Spin-1 Ising chain, with J₁, J₂, K₁, K₂, L and D

An infinite chain has spins S = 0 or ±1. The energy is the sum over i of w = J₁Sᵢ₋₁Sᵢ + J₂Sᵢ₋₂Sᵢ + K₁Sᵢ₋₁²Sᵢ² + K₂Sᵢ₋₂²Sᵢ² + LSᵢ₋₂Sᵢ₋₁²Sᵢ + DSᵢ². Bound the least energy per site, E₀, over all sequences, for (J₁, J₂, K₁, K₂, L, D) = (−3, 3, 3, 3, −2, −1), (2, −2, 1, 1, 2, −1) and (2, 2, 1, −2, −2, 2).

A sequence is a walk v → v′ on 9 states, the last two symbols, and w(x) is the cost of appending x. For any function u, u(v′) − u(v) telescopes, so E₀ ≥ min [w + u(v′) − u(v)] over all steps. Any cycle's mean cost is an upper bound, and the best u reaches the minimum mean cycle.

For (−3, 3, 3, 3, −2, −1), no step is cheaper than appending − to +0, so E₀ ≥ −3 + 3 − 1 = −1. Howard's policy iteration chooses one step p from each state, at first the cheapest. It keeps the best cycle, reroutes the states that miss it, and solves u(v) = w − (cycle mean) + u(v′) along p. The next round takes the steps of least w + u(v′). The table gives each round's p, after rerouting, and its u.

v | w(+) | w(0) | w(−) | p₁ | u₁
++ | 3 | 0 | 7 | 0 | 0
+0 | 5 | 0 | −1 | − | −2/3
+− | 9 | 0 | 1 | 0 | 0
0+ | −1 | 0 | 5 | + | −1/3
00 | −1 | 0 | −1 | + | −2/3
0− | 5 | 0 | −1 | − | −1/3
−+ | 1 | 0 | 9 | 0 | 0
−0 | −1 | 0 | 5 | + | −2/3
−− | 7 | 0 | 3 | 0 | 0

Round 1: repeating (0−−0++) gives E₀ ≤ −2/3. Take u = u₁. Then no excess Δ = w + u(v′) − u(v) + 2/3 is negative:

v | u | Δ(+) | Δ(0) | Δ(−)
++ | 0 | 11/3 | 0 | 23/3
+0 | −2/3 | 6 | 2/3 | 0
+− | 0 | 29/3 | 0 | 5/3
0+ | −1/3 | 0 | 1/3 | 6
00 | −2/3 | 0 | 2/3 | 0
0− | −1/3 | 6 | 1/3 | 0
−+ | 0 | 5/3 | 0 | 29/3
−0 | −2/3 | 0 | 2/3 | 6
−− | 0 | 23/3 | 0 | 11/3

Δ vanishes along −0 → 0+ → ++ → +0 → 0− → −− → −0, which repeats (++0−−0), so E₀ = (J₁ − J₂ + K₁ + K₂ + 2D)/3 = −2/3. No other cycle ties. A cheapest fault, …(++0−−0) ++0−0 (++0−−0)…, pays 1/3 on 0− → −0. Now vary J₂ alone. As E₀ is concave, certificates at the crossings and limits (not shown) prove the whole table.

a ground state | E₀ | range
(+) | J₂ | J₂ ≤ −1/2
(++00) | −1/2 | −1/2 ≤ J₂ ≤ 5/2
(++0−−0) | (1 − J₂)/3 | 5/2 ≤ J₂ ≤ 4
(+0−0) | (2 − J₂)/2 | 4 ≤ J₂ ≤ 12
(++−−) | 7 − J₂ | J₂ ≥ 12

For (2, −2, 1, 1, 2, −1), no step is cheaper than appending + to +0, so E₀ ≥ −2 + 1 − 1 = −2.

v | w(+) | w(0) | w(−) | p₁ | u₁ | p₂ | u₂
++ | 3 | 0 | −1 | − | 0 | 0 | 4/3
+0 | −2 | 0 | 2 | + | −2 | + | 0
+− | −1 | 0 | 3 | + | 0 | 0 | 4/3
0+ | 2 | 0 | −2 | − | −1 | − | 2/3
00 | −1 | 0 | −1 | + | −1 | + | 1
0− | −2 | 0 | 2 | + | −1 | + | 2/3
−+ | 3 | 0 | −1 | − | 0 | 0 | 4/3
−0 | 2 | 0 | −2 | − | −2 | − | 0
−− | −1 | 0 | 3 | + | 0 | 0 | 4/3

Gaps are relative to the full range of the energy per site, from the minimum to the maximum mean cycle, 13/3.
Round 1: repeating (+−) gives E₀ ≤ −1. A worst step, ++ → +0, gives E₀ ≥ −2, a gap of 23%.
Round 2: repeating (+−0−+0) gives E₀ ≤ −4/3. Take u = u₂. Then no excess Δ = w + u(v′) − u(v) + 4/3 is negative:

v | u | Δ(+) | Δ(0) | Δ(−)
++ | 4/3 | 13/3 | 0 | 1/3
+0 | 0 | 0 | 7/3 | 4
+− | 4/3 | 1/3 | 0 | 13/3
0+ | 2/3 | 4 | 2/3 | 0
00 | 1 | 0 | 4/3 | 0
0− | 2/3 | 0 | 2/3 | 4
−+ | 4/3 | 13/3 | 0 | 1/3
−0 | 0 | 4 | 7/3 | 0
−− | 4/3 | 1/3 | 0 | 13/3

Δ vanishes along 0− → −+ → +0 → 0+ → +− → −0 → 0−, which repeats (+0+−0−), so E₀ = (J₂ + K₁ + K₂ + 2D − J₁)/3 = −4/3. No other cycle ties. A cheapest fault, …(+0+−0−) +−0− (+0+−0−)…, pays 1/3 on −+ → +−. Now vary K₁ alone.

a ground state | E₀ | range
(+−) | K₁ − 2 | K₁ ≤ 1/2
(+0+−0−) | (K₁ − 5)/3 | 1/2 ≤ K₁ ≤ 2
(+0) | −1 | K₁ ≥ 2

For (2, 2, 1, −2, −2, 2), no step is cheaper than appending − to +0, so E₀ ≥ −2 − 2 + 2 = −2.

v | w(+) | w(0) | w(−) | p₁ | u₁
++ | 3 | 0 | −1 | 0 | 1
+0 | 2 | 0 | −2 | − | 0
+− | −1 | 0 | 3 | 0 | 1
0+ | 5 | 0 | 1 | 0 | 1
00 | 2 | 0 | 2 | + | 4
0− | 1 | 0 | 5 | 0 | 1
−+ | 3 | 0 | −1 | − | 1
−0 | −2 | 0 | 2 | + | 0
−− | −1 | 0 | 3 | + | 1

Round 1: repeating (−0+0) gives E₀ ≤ −1. Take u = u₁. Then no excess Δ = w + u(v′) − u(v) + 1 is negative:

v | u | Δ(+) | Δ(0) | Δ(−)
++ | 1 | 4 | 0 | 0
+0 | 0 | 4 | 5 | 0
+− | 1 | 0 | 0 | 4
0+ | 1 | 6 | 0 | 2
00 | 4 | 0 | 1 | 0
0− | 1 | 2 | 0 | 6
−+ | 1 | 4 | 0 | 0
−0 | 0 | 0 | 5 | 4
−− | 1 | 0 | 0 | 4

Δ vanishes along +− → −+ → +−, which repeats (+−), so E₀ = J₂ + K₁ + K₂ + L + D − J₁ = −1. The only other such cycle, (+0−0), shares no state with it, so there is no residual entropy. Now vary D alone.

a ground state | E₀ | range
(+−) | D − 3 | D ≤ 2
(+0−0) | (D − 4)/2 | 2 ≤ D ≤ 4
(0) | 0 | D ≥ 4